BC₂¹⁶⁺ as a scalene triangle: a lower bound from the local energy of a combination of Slater functions

An electron moves around these fixed nuclei, with positions (x, y, z) in bohr:
  1: charge 5 at (0.36, −0.08, 0)
  2: charge 6 at (0.01, 0.16, 0)
  3: charge 6 at (−0.22, −0.11, 0)
E is the ground-state energy. In atomic units, without the constant repulsion between the nuclei, H = −∇²/2 + V, where V is the sum over the nuclei of −(charge)/(distance from the nucleus). Write Δ for ∇².
A variational calculation with many Gaussians gives E ≈ −49.702 (computed). The task is to prove a lower bound without a basis set.

Terms that are alike share a coefficient, and are written as sums:
  Σ is over all the nuclei
  Σ_A is over nucleus 1
  Σ_B is over nucleus 2
  Σ_C is over nucleus 3
  Σ_K is over the pair (2, 3), 0.35 apart
  Σ_L is over the pair (1, 2), 0.42 apart
  Σ_T is over the triple (1, 2, 3)
Inside a sum, a, b and d are the electron's distances from the first, second and third nucleus. So |∇a| = 1 and Δa = 2/a, and c = ∇a·∇b is the cosine of the angle between the directions to the two nuclei. Also r² = x² + y² + z².

For a positive function P, which may have cusps but no kink across a surface, the local energy of φ = P is
  W = Hφ/φ = V − ΔP/(2P).
For any state ψ, integration by parts gives ⟨ψ|H − W|ψ⟩ = ∫|∇ψ − ψ∇φ/φ|²/2 ≥ 0, so E ≥ inf W (Barta's inequality). If P is a linear combination of fixed functions, W ≥ a given bound is one linear constraint on the coefficients for each point, so the best bound comes from linear programs, and needs no integrals. Only a few constraints are active. Adding a multiple of f to P changes W at the rate ((V − W)f − Δf/2)/P. The sum of these rates, weighted by the active constraints' Lagrange multipliers, is the rate at which the best bound starts to change, so it gives the coefficient's sign. The exception is an f that outgrows P far away, as a negative coefficient would then make P negative. Limits are for ε → 0⁺. Where W diverges, the constraint is that its leading coefficient is not negative, and the rates are those of that coefficient. The rates use the printed coefficients. Multipliers and optimized values are only computed. The multipliers add up to 1, apart from those where W diverges, and negligible ones are left out. “Proved” means that P > 0 and W ≥ the bound were verified for all configurations by interval arithmetic on boxes, with 1/r as a coordinate far away, and with each pole bounded through its coefficient. Proved bounds are rounded down, and the gaps and their percentages come from the bounds and E as printed.

Far away, W tends to −k²/2 if P falls off as exp(−kr), so the bound can only approach E if k ≤ √(−2E) ≈ 9.97. Start with equal orbitals on all the nuclei, P = Σ(exp(−8.8a)). At a nucleus, W has a pole with coefficient 8.8/P minus the charge. For one nucleus of each kind:
  nucleus 1: P ≈ 1.030, coefficient 3.544
  nucleus 2: P ≈ 1.068, coefficient 2.240
  nucleus 3: P ≈ 1.050, coefficient 2.381
No pole is negative, and E ≥ −69.3 is proved, which leaves a gap of 20 to the computed E. W is lowest at (−0.04, −0.02, 0), 0.19 from nucleus 2, which is constraint (1).

Each new term comes from a scan of simple ones, with exponents and constants sized from the variational calculation. Every candidate in turn is added, with all the coefficients roughly optimized, and is set aside if that fails or makes them very large. One of the rest is picked by how close its bound comes to the computed E, with a penalty for a long formula. The other candidates shown are sampled afterwards, favouring those that gain, but leaving out any that beat it or nearly tie. Pairs of the candidates shown are tried too, though some may be skipped. A pair is kept only if it looks clearly better than those tried that include the term picked and have no tiny coefficient. The search also tries dropping a term that it added earlier. These tries are reported only when they are adopted.

Round 1. About 110 candidates are tried for a term βf, including these:
  f = exp(−8.8√(0.05 + r²)), Δf = (77.44r²/(0.05 + r²) + 8.8r²/((0.05 + r²)√(0.05 + r²)) − 26.4/√(0.05 + r²)) exp(−8.8√(0.05 + r²)).
  f = exp(−8.8√(0.1 + r²)), Δf = (77.44r²/(0.1 + r²) + 8.8r²/((0.1 + r²)√(0.1 + r²)) − 26.4/√(0.1 + r²)) exp(−8.8√(0.1 + r²)).
  f = z² exp(−15√(0.05 + r²)), Δf = (2 + 225r²z²/(0.05 + r²) + 15r²z²/((0.05 + r²)√(0.05 + r²)) − 105z²/√(0.05 + r²)) exp(−15√(0.05 + r²)).
  f = Σ_T((a + b + d) exp(−3a − 3b − 3d)).
With all the coefficients optimized again:
  f | rate at (1) | best β | bound
  exp(−8.8√(0.05 + r²)) | 17 | 3.1 | −59.0
  exp(−8.8√(0.1 + r²)) | 5.4 | 6.2 | −59.7
  z² exp(−15√(0.05 + r²)) | −0.083 | −14 | −68.1
  Σ_T((a + b + d) exp(−3a − 3b − 3d)) | 3.2 | 5.5 | −62.7
Keep exp(−8.8√(0.05 + r²)), so that P = Σ(exp(−8.8a)) + β exp(−8.8√(0.05 + r²)).
With β = 3, E ≥ −59 is proved, which leaves a gap of 9.3.
At the optimum, the active constraint is:
  (1) (−0.176, 0, 0), 0.12 from nucleus 3: multiplier 1

Round 2. About 110 candidates are tried for a term γf, including these:
  f = x² exp(−8.8√(0.05 + r²))/(0.05 + r²), Δf = (2/(0.05 + r²) − 61.6x²/((0.05 + r²)√(0.05 + r²)) − 14x²/(0.05 + r²)² + 77.44r²x²/(0.05 + r²)² + 44r²x²/((0.05 + r²)²√(0.05 + r²)) + 8r²x²/(0.05 + r²)³) exp(−8.8√(0.05 + r²)).
  f = Σ_C(exp(−15a)), Δf = Σ_C((225 − 30/a) exp(−15a)).
  f = Σ_K((a + b) exp(−4.4a − 4.4b)), Δf = Σ_K((2/a − 8.8(a + b)/a + 2/b − 8.8(a + b)/b − 17.6(1 + c) + 38.72(1 + c)(a + b)) exp(−4.4a − 4.4b)). It outgrows P far away, so γ ≥ 0.
  f = Σ_K((b² − a²) exp(−15b)), Δf = Σ_K((30a²/b − 90b − 225a² + 60ac + 225b²) exp(−15b)).
  f = Σ_A(a³ exp(−8.8a)), Δf = Σ_A((12a − 70.4a² + 77.44a³) exp(−8.8a)). It outgrows P far away, so γ ≥ 0.
With all the coefficients optimized again:
  f | rate at (1) | best γ | bound
  x² exp(−8.8√(0.05 + r²))/(0.05 + r²) | 3.2 | 0.64 | −56.9
  Σ_C(exp(−15a)) | −2.6 | −0.19 | −58.4
  Σ_K((a + b) exp(−4.4a − 4.4b)) | −0.42 | no gain (meaning under about 1% of what is left to gain)
  Σ_K((b² − a²) exp(−15b)) | 2.5 | 0.63 | −57.6
  Σ_A(a³ exp(−8.8a)) | −0.037 | no gain
Keep x² exp(−8.8√(0.05 + r²))/(0.05 + r²), so that P = Σ(exp(−8.8a)) + β exp(−8.8√(0.05 + r²)) + γx² exp(−8.8√(0.05 + r²))/(0.05 + r²).
With γ = 0.6 and β = 2.6, E ≥ −57.1 is proved, which leaves a gap of 7.4.
At the optimum, the active constraints are:
  (1) (−0.068, 0.103, 0), 0.097 from nucleus 2: multiplier 0.83
  (2) (−0.17, 0.01, 0), 0.13 from nucleus 3: multiplier 0.17

Round 3. So far k = 8.8. Try other values in P = Σ(exp(−ka)) + β exp(−k√(0.05 + r²)) + γx² exp(−k√(0.05 + r²))/(0.05 + r²), optimizing the coefficients for each:
  k = 7.1: −62.5
  k = 7.9: −59.3
  k = 8.6: −57.4
  k = 8.8: −56.9
  k = 9.3: −56.2
  k = 9.9: −57.5
Keep k = 9.3, so that P = Σ(exp(−9.3a)) + β exp(−9.3√(0.05 + r²)) + γx² exp(−9.3√(0.05 + r²))/(0.05 + r²).
With γ = 1.5 and β = 3, E ≥ −56.3 is proved, which leaves a gap of 6.6.
At the optimum, the active constraints are:
  (1) (−0.054, 0.098, 0), 0.089 from nucleus 2: multiplier 0.61
  (2) (0.27, 0.16, 0), 0.26 from nuclei 1 and 2: multiplier 0.39

Round 4. About 110 candidates are tried for a term δf, including these:
  f = Σ_B(exp(−9.3a)), Δf = Σ_B((86.49 − 18.6/a) exp(−9.3a)).
  f = Σ_A(a exp(−9.3a)), Δf = Σ_A((2/a − 37.2 + 86.49a) exp(−9.3a)). It outgrows P far away, so δ ≥ 0.
  f = Σ_L((b − a) exp(−9.3b)), Δf = Σ_L((−2/a + 2/b − 18.6(b − a)/b + 18.6(c − 1) + 86.49(b − a)) exp(−9.3b)).
  f = Σ_L(exp(−9.3b)/(0.5 + a)), Δf = Σ_L((−18.6/(b(0.5 + a)) + 86.49/(0.5 + a) − 2/(a(0.5 + a)²) + 18.6c/(0.5 + a)² + 2/(0.5 + a)³) exp(−9.3b)).
  f = Σ_L(ab exp(−7.5a − 7.5b)), Δf = Σ_L((2a/b + 2b/a − 15a(2 + c) − 15b(2 + c) + 2c + 112.5ab(1 + c)) exp(−7.5a − 7.5b)).
  f = Σ_K(exp(−7.44a − 1.86b)), Δf = Σ_K((−14.88/a − 3.72/b + 3.4596(17 + 8c)) exp(−7.44a − 1.86b)).
With all the coefficients optimized again:
  f | rates at (1), (2) | weighted sum | best δ | bound
  Σ_B(exp(−9.3a)) | 8.6, −1.4 | 4.7 | 0.39 | −55.0
  Σ_A(a exp(−9.3a)) | −0.42, 1.4 | 0.29 | no gain
  Σ_L((b − a) exp(−9.3b)) | −4.8, 3.9 | −1.4 | no gain
  Σ_L(exp(−9.3b)/(0.5 + a)) | 7.6, 1.3 | 5.1 | 0.38 | −55.2
  Σ_L(ab exp(−7.5a − 7.5b)) | −0.019, 0.18 | 0.059 | 5.3 | −56.1
  Σ_K(exp(−7.44a − 1.86b)) | 11, −1.2 | 6.2 | 0.51 | −54.7
Keep Σ_K(exp(−7.44a − 1.86b)), so that P = Σ(exp(−9.3a)) + β exp(−9.3√(0.05 + r²)) + γx² exp(−9.3√(0.05 + r²))/(0.05 + r²) + δ Σ_K(exp(−7.44a − 1.86b)).
With δ = 0.5, γ = 3 and β = 4, E ≥ −54.9 is proved, which leaves a gap of 5.2.
At the optimum, the active constraints are:
  (1) (0.29, 0.2, 0), 0.28 from nucleus 2: multiplier 0.39
  (2) (0, −0.34, 0), 0.32 from nucleus 3: multiplier 0.39
  (3) (−0.167, −0.066, 0), 0.069 from nucleus 3: multiplier 0.12
  (4) (0.01, 0.09, 0), 0.070 from nucleus 2: multiplier 0.1

Round 5. About 110 candidates are tried for a term ηf, including these:
  f = Σ_L(b² exp(−9.3a)), Δf = Σ_L((6 − 18.6b²/a + 86.49b² − 37.2bc) exp(−9.3a)). It outgrows P far away, so η ≥ 0.
  f = Σ_C(exp(−30a)), Δf = Σ_C((900 − 60/a) exp(−30a)).
  f = Σ_K((a + b)² exp(−4.65a − 4.65b)), Δf = Σ_K((4(a + b)/a − 9.3(a + b)²/a + 4(a + b)/b − 9.3(a + b)²/b + 4(1 + c) − 37.2(1 + c)(a + b) + 43.245(1 + c)(a + b)²) exp(−4.65a − 4.65b)). It outgrows P far away, so η ≥ 0.
  f = Σ_A(exp(−9.3a)/(0.5 + a)), Δf = Σ_A((−18.6/(a(0.5 + a)) + 86.49/(0.5 + a) − 2/(a(0.5 + a)²) + 18.6/(0.5 + a)² + 2/(0.5 + a)³) exp(−9.3a)).
  f = Σ_K((b − a) exp(−9.3b)), Δf = Σ_K((−2/a + 2/b − 18.6(b − a)/b + 18.6(c − 1) + 86.49(b − a)) exp(−9.3b)).
With all the coefficients optimized again:
  f | rates at (1), (2), (3), (4) | weighted sum | best η | bound
  Σ_L(b² exp(−9.3a)) | −0.97, 0.016, −0.053, −0.089 | −0.39 | no gain
  Σ_C(exp(−30a)) | −0.000024, −0.14, −9.7, −0.037 | −1.2 | −0.057 | −54.7
  Σ_K((a + b)² exp(−4.65a − 4.65b)) | 0.60, 1.8, −1.9, −1.5 | 0.56 | 0.50 | −54.6
  Σ_A(exp(−9.3a)/(0.5 + a)) | −4.3, −1.8, −0.70, −2.3 | −2.7 | −0.29 | −54.0
  Σ_K((b − a) exp(−9.3b)) | −0.058, 0.54, 0.55, 0.41 | 0.29 | no gain
Keep Σ_A(exp(−9.3a)/(0.5 + a)), so that P = Σ(exp(−9.3a)) + β exp(−9.3√(0.05 + r²)) + γx² exp(−9.3√(0.05 + r²))/(0.05 + r²) + δ Σ_K(exp(−7.44a − 1.86b)) + η Σ_A(exp(−9.3a)/(0.5 + a)).
With η = −0.29, δ = 0.3, γ = 2.2 and β = 3.6, E ≥ −54.1 is proved, which leaves a gap of 4.4.

So far, P = Σ(exp(−9.3a)) + 3.6 exp(−9.3√(0.05 + r²)) + 2.2x² exp(−9.3√(0.05 + r²))/(0.05 + r²) + 0.3 Σ_K(exp(−7.44a − 1.86b)) − 0.29 Σ_A(exp(−9.3a)/(0.5 + a))
gives E ≥ −54.1. The gap is 8.8% of the binding energy, −E.

The search went further. Those steps are left out, as each gained little or was not proved, but they did lead to a better bound. The best one proved is E ≥ −53.7, which leaves a gap of 4.0, and comes from
  P = Σ(exp(−9.3a)) + 3.7 exp(−9.3√(0.05 + r²)) + 2.5x² exp(−9.3√(0.05 + r²))/(0.05 + r²) + 0.6 Σ_K(exp(−7.44a − 1.86b)) − 0.29 Σ_A(exp(−9.3a)/(0.5 + a)) − 2 exp(−15√(0.05 + r²)).